Two electrons and a fixed charge of 1.5, lowest ³S state: finding a lower bound with a short, complete proof

Electrons 1 and 2 move around a fixed nucleus of charge 1.5. Their distances from it are a and b, and from each other u, and ∇ acts on the coordinates of both. E is the lowest level with orbital angular momentum 0 whose spatial wave function is antisymmetric in 1 and 2. In atomic units
  H = −∇²/2 + V, with V = −3/(2a) − 3/(2b) + 1/u.
A large variational calculation gives a computed E, which guides the searches but is not used in the proofs. The task is to prove a lower bound without a basis set, and to find an upper bound.

Use Hylleraas's coordinates s = a + b, t = a − b and u. Let p = ab, and let c = (a² + b² − u²)/(2ab) be the cosine of the angle at the nucleus. So V = 1/u − 3s/(2p), and the configurations are |t| ≤ u ≤ s. The lowest state is unique and has no nodes beyond those that its symmetry forces, so it is χ times a function of s, t and u that is even in t, where χ = st. As ∇²χ = 0, ∇²(χf) = χΔf, where Δf = ∇²f + 2∇χ·∇f/χ. Then
  |∇s|² = 2, |∇t|² = 2, |∇u|² = 2, ∇s·∇t = 0, ∇s·∇u = s(1 − c)/u, ∇t·∇u = t(1 + c)/u, Δs = 4/s + 2s/p, Δt = 4/t − 2t/p, Δu = 8/u.

The local energy of φ = χ exp(−S) is
  W = Hφ/φ = V + ΔS/2 − |∇S|²/2.
For any state ψ of this form, integration by parts gives ⟨ψ|H − W|ψ⟩ = ∫|∇ψ − ψ∇φ/φ|²/2 ≥ 0, so E ≥ inf W (Barta's inequality). Here S must be finite inside the region. It may have cusps, but no kink across a surface, which would add a delta function to W. To be checked by hand, the proof must be short, so allow at most 60 terms in the numerator of W minus a constant, as one fraction in s, t and u. Limits are for ε → 0⁺. Proved bounds are rounded outwards.

A beam search adds simple terms to S one at a time, within that limit, with constants sized from the variational calculation. At each step it keeps up to three forms of S, judged by their gap to the computed E and the length of the numerator, and in all it tries about 330. The steps below retrace the start of the winning form, and show in hindsight that all but the last fall short of the final bound. Each new term is compared with others that are picked afterwards, from those that do clearly worse, or from the best few of those that are too long for the search.

Start with S = αs, for which
  W = 2α/s + 1/u − α² + (2α − 3)s/(2p).
A search over simple configurations finds a few that bound inf W from above.
  At s = 2 + ε, t = 2, u = 2 + ε (electron 2 at the nucleus, in line on opposite sides of the nucleus), εW tends to C₁ = 2α − 3, which must not be negative.
  At s = 3/ε, t = 1/ε, u = 2/ε (both far away, 76° apart as seen from the nucleus), W tends to W₁ = −α².
So inf W ≤ W₁ + C₁ = −α² + 2α − 3 = −2 − (α − 1)². Whatever the coefficients, that is at most −2.

Some candidates for a term βf, with all the coefficients optimized (computed):
  f | terms in the numerator | best β | inf W
  su²/(300 + s² + t²) | 95 | no gain (meaning under about 1% of what is left to gain)
  u³/(5 + s)³ | 70 | no gain
  t⁴/s³ | 12 | −0.053 | −1.76
  st²/(s² + t²) | 14 | −0.44 | −1.86
  t²u/s² | 17 | −0.095 | −1.82
Another candidate within the limit, t²/s, does better at this step. But the winning form has f = t⁴/s³, for which Δf = 40t²/s³ + 12t⁴/s⁵ − 14t⁴/(s³p), so that S = αs + βt⁴/s³ and
  W = 2α/s + 20βt²/s³ + 6βt⁴/s⁵ + 1/u + (2α − 3)s/(2p) − 7βt⁴/(s³p) − 16β²t⁶/s⁶ − (α − 3βt⁴/s⁴)².
A search over simple configurations finds a few that bound inf W from above.
  At s = 1/ε + 2, t = 1/ε, u = 1/ε (electron 1 far away, in line on the same side of the nucleus), W tends to W₁ = −α² + 6αβ − 25β² + α − 7β − 3/2.
  At s = 2.4, t = 2, u = 2 (in line on the same side of the nucleus), W is W₂ = −α² + 625αβ/216 − 1390625β²/186624 + 415α/66 − 325625β/28512 − 169/22.
So inf W ≤ 2W₁/3 + W₂/3 = −α² + 3217αβ/648 − 10721825β²/559872 + 547α/198 − 724793β/85536 − 235/66, which is concave. Whatever the coefficients, that is at most −1.6.

Some candidates for a term γf, with all the coefficients optimized (computed):
  f | terms in the numerator | best γ | inf W
  1/(30 + s + u) | 126 | −77 | −1.65
  t²/s | 12 | −0.17 | −1.47
  s²/(20 + s) | 44 | −0.38 | −1.51
The winning form has f = t²/s, for which Δf = 12/s − 6t²/(sp), so that S = αs + βt⁴/s³ + γt²/s.
The winning form has two more terms, ln(5 + s) and t²/(5 + s), which raise inf W to about −1.242 (computed). But no short proof is found beyond this step, so stop here.
This step's optimum has α ≈ 1.00, β ≈ 0 and γ ≈ −0.167. To leave room to round the coefficients, aim for E ≥ −1.5. The best bound proved along the way is E ≥ −1.34, with S = 3s/4 − t²/(4s) + 2 ln(5 + s), but its proof is not short enough to check by hand.

Round the coefficients to fractions one at a time, optimizing the rest again. Repeat with larger denominators, and keep the shortest proof found. With S = s − t²/(6s),
  ∂S/∂s = 1 + t²/(6s²)
  ∂S/∂t = −t/(3s)
  ∂S/∂u = 0
  ΔS = 2/s + 2s/p + t²/(sp)
Multiply W + 1.5 by D = 36s⁴u(s² − t²), which is positive, one part at a time:
  D(V + 1.5) = 36s⁶ − 216s⁵u − 36s⁴t² + 54s⁶u − 54s⁴t²u
  DΔS/2 = 180s⁵u + 36s³t²u
  D|∇S|²/2 = u(6s² + t²)²(s² − t²) + 4s²t²u(s² − t²)
    = 36s⁶u − 20s⁴t²u − 15s²t⁴u − t⁶u
  N = D(W + 1.5) = 36s⁶ − 36s⁵u − 36s⁴t² + 36s³t²u + 18s⁶u − 34s⁴t²u + 15s²t⁴u + t⁶u
Take out squares, and factors that can't be negative in any configuration:
  N = s⁴u(s² − t²) + u(17s² + t²)(s² − t²)² + 36s³(s − u)(s² − t²)
In the final forms, every term is a product of squares and of factors that are nonnegative in the allowed ranges, so W ≥ −1.5 everywhere, and E ≥ −1.5.

For an upper bound, try ψ = χP exp(−S), with S = αs and P a polynomial. With the parameters optimized (computed), a constant polynomial gives −1.042.
For one more term in it, nine candidates are tried. The best, and a few of those that do clearly worse, would give:
  t⁴: −1.167
  st²: −1.158
  su: −1.073
Keep t⁴.

Take S = s and P = 176 + t⁴. By the variational principle E ≤ ⟨WP² + |∇P|²/2⟩/⟨P²⟩, where ⟨X⟩ is the mean of X with weight |χ|² exp(−2S). Here
  W = V + ΔS/2 − |∇S|²/2 = 2/s + 1/u − 1 − s/(2p)
  P² = 30976 + 352t⁴ + t⁸
  |∇P|²/2 = 16t⁶
The volume element times |χ|² is proportional to s²t²u(s² − t²), with t from 0 to u, u from 0 to s and s from 0 to ∞. Every integral is then a sum of ∫sˡtᵐuⁿ exp(−ks) = (l + m + n + 2)!/((m + 1)(m + n + 2)kˡ⁺ᵐ⁺ⁿ⁺³). This gives ⟨1/s⟩ = 2/9, ⟨1/u⟩ = 7/24, ⟨s/p⟩ = 14/9, ⟨t⁴/s⟩ = 25, ⟨t⁴/u⟩ = 935/32, ⟨st⁴/p⟩ = 275, ⟨t⁴⟩ = 325/2, ⟨t⁶⟩ = 18375/4, ⟨t⁸/s⟩ = 22050, ⟨t⁸/u⟩ = 196875/8, ⟨st⁸/p⟩ = 330750 and ⟨t⁸⟩ = 187425.
With the exact means, ⟨P²⟩ = 275601 and ⟨WP² + |∇P|²/2⟩ ≈ −320570, which proves E ≤ −1.163.

Together, −1.5 ≤ E ≤ −1.163, a window of 0.337. The continuum for this symmetry starts at −1.125, so the state is bound.